Choosing moments to bound the energy of a C₁₆H₁₂ non-Kekulé diradical with three hexagons in the Pariser–Parr–Pople model

The molecule is C₁₆H₁₂, with the SMILES [CH2]C(=C)c1cc2c3c(cccc3c1)[CH]C=C2. Its 16 carbons, numbered in that order, have one π orbital each, and the 18 bonds are 1–2–3, 4–5–…–13, 14–15–16, 2–4, 4–13, 6–16, 7–12 and 8–14. The Hamiltonian is H = −t Σ hᵢⱼ + U Σ nᵢ↑nᵢ↓ + Σ Vᵢⱼ(nᵢ − 1)(nⱼ − 1), where hᵢⱼ = Σσ (c†ᵢσ cⱼσ + h.c.) hops along a bond. Here t = 2.4 eV and U = 8 eV. The geometry is idealized as flat, with bonds of 1.4 Å, regular rings, radial bonds from the rings and 120° angles in the chains; 1–2–4–5 is trans. The last sum has each pair of atoms once. At r Å apart, Vᵢⱼ is the screened form U/(2√(1 + 0.6117r²)) rounded to 0.01 eV, which at the shortest distances gives 2.70 eV at 1.40 Å, 1.87 eV at 2.42 Å and 1.66 eV at 2.80 Å.

E₀ is the lowest energy of this finite lattice model with 16 π electrons. Which of nine families of constraints raise a lower bound on it most?

Bounds are rounded outwards (lower ones down, upper ones up). Unless stated otherwise, gaps and percentages come from the printed numbers.

The Hückel levels are ±5.951, ±4.800, ±4.157, ±3.545, ±2.400 (twice), ±1.966 and 0 (twice) eV, so 16 free electrons leave an open shell, with two in the two orbitals at 0 eV, at a total of −50.44 eV. With the interaction, the best determinant found, which breaks spin symmetry with |n↑ − n↓| up to 0.74, gives E₀ ≤ −30.261 eV, and a matrix-product state of bond dimension 200 gives E₀ ≤ −32.706 eV. Their difference, 2.445 eV, serves as the correlation energy.

A ground state makes the matrix ⟨A†B⟩ positive semidefinite for A, B in any list of operators, and has ⟨A†(Σnᵢ − 16)⟩ = 0, so the least ⟨H⟩ under these conditions is a lower bound. The first list has 1, cᵢσ, nᵢ, nᵢ↑nᵢ↓, cᵢ↑cᵢ↓, the spins Sᵢ and their adjoints. Averaging over spin rotations, particle–hole conjugation and the symmetry (1↔3, 5↔13, 6↔12, 9↔14, 10↔15, 11↔16) leaves 308 unknown moments, and the bound is −50.437 eV, which up to rounding is no better than dropping the interaction. No state has the optimal moments found. They make atom 2 empty, single and double with probabilities p₀ = 0.000, p₁ = 1.000 and p₂ = 0.000, for which Cauchy–Schwarz limits √(⟨h₁₂⟩² + ⟨h₂₃⟩² + ⟨h₂₄⟩²) to √(8p₁)(√p₀ + √p₂) = 0.00, yet they have √(1.324² + 1.324² + 0.697²) = 2.00.

At atom 2 the equations of motion are
  [c₂↑, H] = −2.4c₁↑ − 2.4c₃↑ − 2.4c₄↑ + 8n₂↓c₂↑ + φc₂↑,
  [n₂↓c₂↑, H] = 8n₂↓c₂↑ + φn₂↓c₂↑ − 2.4(n₂↓c₁↑ − S⁻₂c₁↓ + c†₁↓c₂↑c₂↓) − 2.4(n₂↓c₃↑ − S⁻₂c₃↓ + c†₃↓c₂↑c₂↓) − 2.4(n₂↓c₄↑ − S⁻₂c₄↓ + c†₄↓c₂↑c₂↓),
where φ = 2.7(n₁ − 1) + 2.7(n₃ − 1) + 2.7(n₄ − 1) + 1.87(n₅ − 1) + … is the potential of the other atoms.
They suggest some of these nine candidates, each taken together with adjoints, spin-rotated images and i ↔ j:
- Hubbard operators: nᵢ↓cᵢ↑ on the 16 atoms
- bond hops: c†ᵢσ cⱼσ′ on the 18 bonds
- spin-dressed electrons: Sᶻᵢcⱼ↑ + S⁻ᵢcⱼ↓ on the 18 bonds
- charge-dressed electrons: nᵢcⱼ↑ on the 18 bonds
- pair-dressed holes: c†ⱼ↓cᵢ↑cᵢ↓ on the 18 bonds
- electron triples: cᵢ↑cᵢ↓cⱼ↑ on the 18 bonds
- spin twists: Sᵢ×Sⱼ on the 18 bonds
- distant charge dressings: nᵢcₖ↑ on the 26 pairs i, k two bonds apart
- three-site density matrices: ρ ⪰ 0 on the 26 connected triples

Each round tries every candidate left. The table gives the share of the remaining gap that it closes, and the best is kept. A row ends when its family is kept. We stop after six rounds. Figures for sets whose bounds aren't printed use unrounded values.

candidate | round 1 | round 2 | round 3 | round 4 | round 5 | round 6
Hubbard operators | 75%
bond hops | 75% | 34% | 17% | 27%
spin-dressed electrons | 0% | 28% | 35%
charge-dressed electrons | 49% | 37%
pair-dressed holes | 36% | 3% | 15% | 11% | 12% | 6%
electron triples | 0% | 3% | 2% | 0.1% | 0% | 0.1%
spin twists | 0% | 0% | 0% | 1% | 1% | 0.1%
distant charge dressings | 0% | 20% | 24% | 25% | 15% | 10%
three-site density matrices | 56% | 25% | 12% | 16% | 18%

round | added | moments | largest block | seconds for the kept set | E₀ ≥ | gap/correlation energy
1 | Hubbard operators | 400 | 20 | 0.4 | −37.097 | 180%
2 | charge-dressed electrons | 799 | 40 | 1.2 | −35.475 | 113%
3 | spin-dressed electrons | 1454 | 60 | 5.2 | −34.506 | 74%
4 | bond hops | 1861 | 60 | 7.5 | −34.023 | 54%
5 | three-site density matrices | 2148 | 60 | 14 | −33.780 | 44%
6 | distant charge dressings | 3492 | 86 | 41 | −33.674 | 40%

The spin-dressed electrons work together with the Hubbard operators: they raise the bound by under 0.001 eV in round 1, but by 1.210 eV in round 2. Once the Hubbard operators are in, the gain from bond hops falls from 13.250 eV to 1.485 eV. Leaving one family out of the final set multiplies its gap by 1.65 (Hubbard operators), 1.20 (charge-dressed electrons), 1.74 (spin-dressed electrons), 1.22 (bond hops), 1.15 (three-site density matrices) and 1.11 (distant charge dressings).

Here are some uncertified moments of the optima found, beside the symmetry-averaged trial state's. Spin correlations are left out where the energy needn't fix them yet.

moment | round 1 | round 2 | round 6 | trial state
⟨n₁↑n₁↓⟩ | 0.075 | 0.073 | 0.094 | 0.096
⟨n₂↑n₂↓⟩ | 0.174 | 0.178 | 0.175 | 0.175
⟨n₄↑n₄↓⟩ | 0.168 | 0.171 | 0.174 | 0.183
⟨n₅↑n₅↓⟩ | 0.132 | 0.133 | 0.148 | 0.159
⟨n₆↑n₆↓⟩ | 0.174 | 0.174 | 0.181 | 0.189
⟨n₇↑n₇↓⟩ | 0.167 | 0.167 | 0.180 | 0.191
⟨n₈↑n₈↓⟩ | 0.173 | 0.174 | 0.181 | 0.189
⟨h₁₂⟩ | 1.225 | 1.209 | 1.185 | 1.193
⟨h₂₄⟩ | 0.748 | 0.728 | 0.707 | 0.656
⟨h₄₅⟩ | 1.158 | 1.156 | 1.157 | 1.173
⟨h₅₆⟩ | 1.076 | 1.069 | 1.048 | 1.035
⟨h₆₇⟩ | 0.997 | 0.986 | 1.000 | 1.006
⟨h₆,₁₆⟩ | 1.055 | 1.045 | 1.038 | 1.028
⟨h₇₈⟩ | 1.008 | 1.004 | 1.013 | 1.000
⟨S₁·S₂⟩ | – | – | −0.283 | −0.285
⟨S₂·S₄⟩ | – | – | −0.092 | −0.072
⟨S₄·S₅⟩ | – | – | −0.237 | −0.234
⟨S₅·S₆⟩ | – | – | −0.191 | −0.180
⟨S₆·S₇⟩ | – | – | −0.158 | −0.153
⟨S₆·S₁₆⟩ | – | – | −0.187 | −0.177

With the multipliers checked in interval arithmetic, the families kept give −33.674 ≤ E₀ ≤ −32.706 eV. For the plain Hubbard model on the same graph, in units of t, here is the bracket with the first list and Hubbard operators, and the share of it that one more family closes.

model | Hubbard, U = 1t | Hubbard, U = 2t | Hubbard, U = 4t
E₀ ≤ | −17.412 | −14.376 | −9.898
E₀ ≥ | −17.848 | −15.298 | −11.629
bond hops | 1% | 3% | 3%
spin-dressed electrons | 52% | 54% | 51%
charge-dressed electrons | 12% | 17% | 19%
pair-dressed holes | 7% | 7% | 6%
electron triples | 0% | 0% | 0%
spin twists | 0% | 0% | 0%
distant charge dressings | 15% | 9% | 4%
three-site density matrices | 21% | 17% | 18%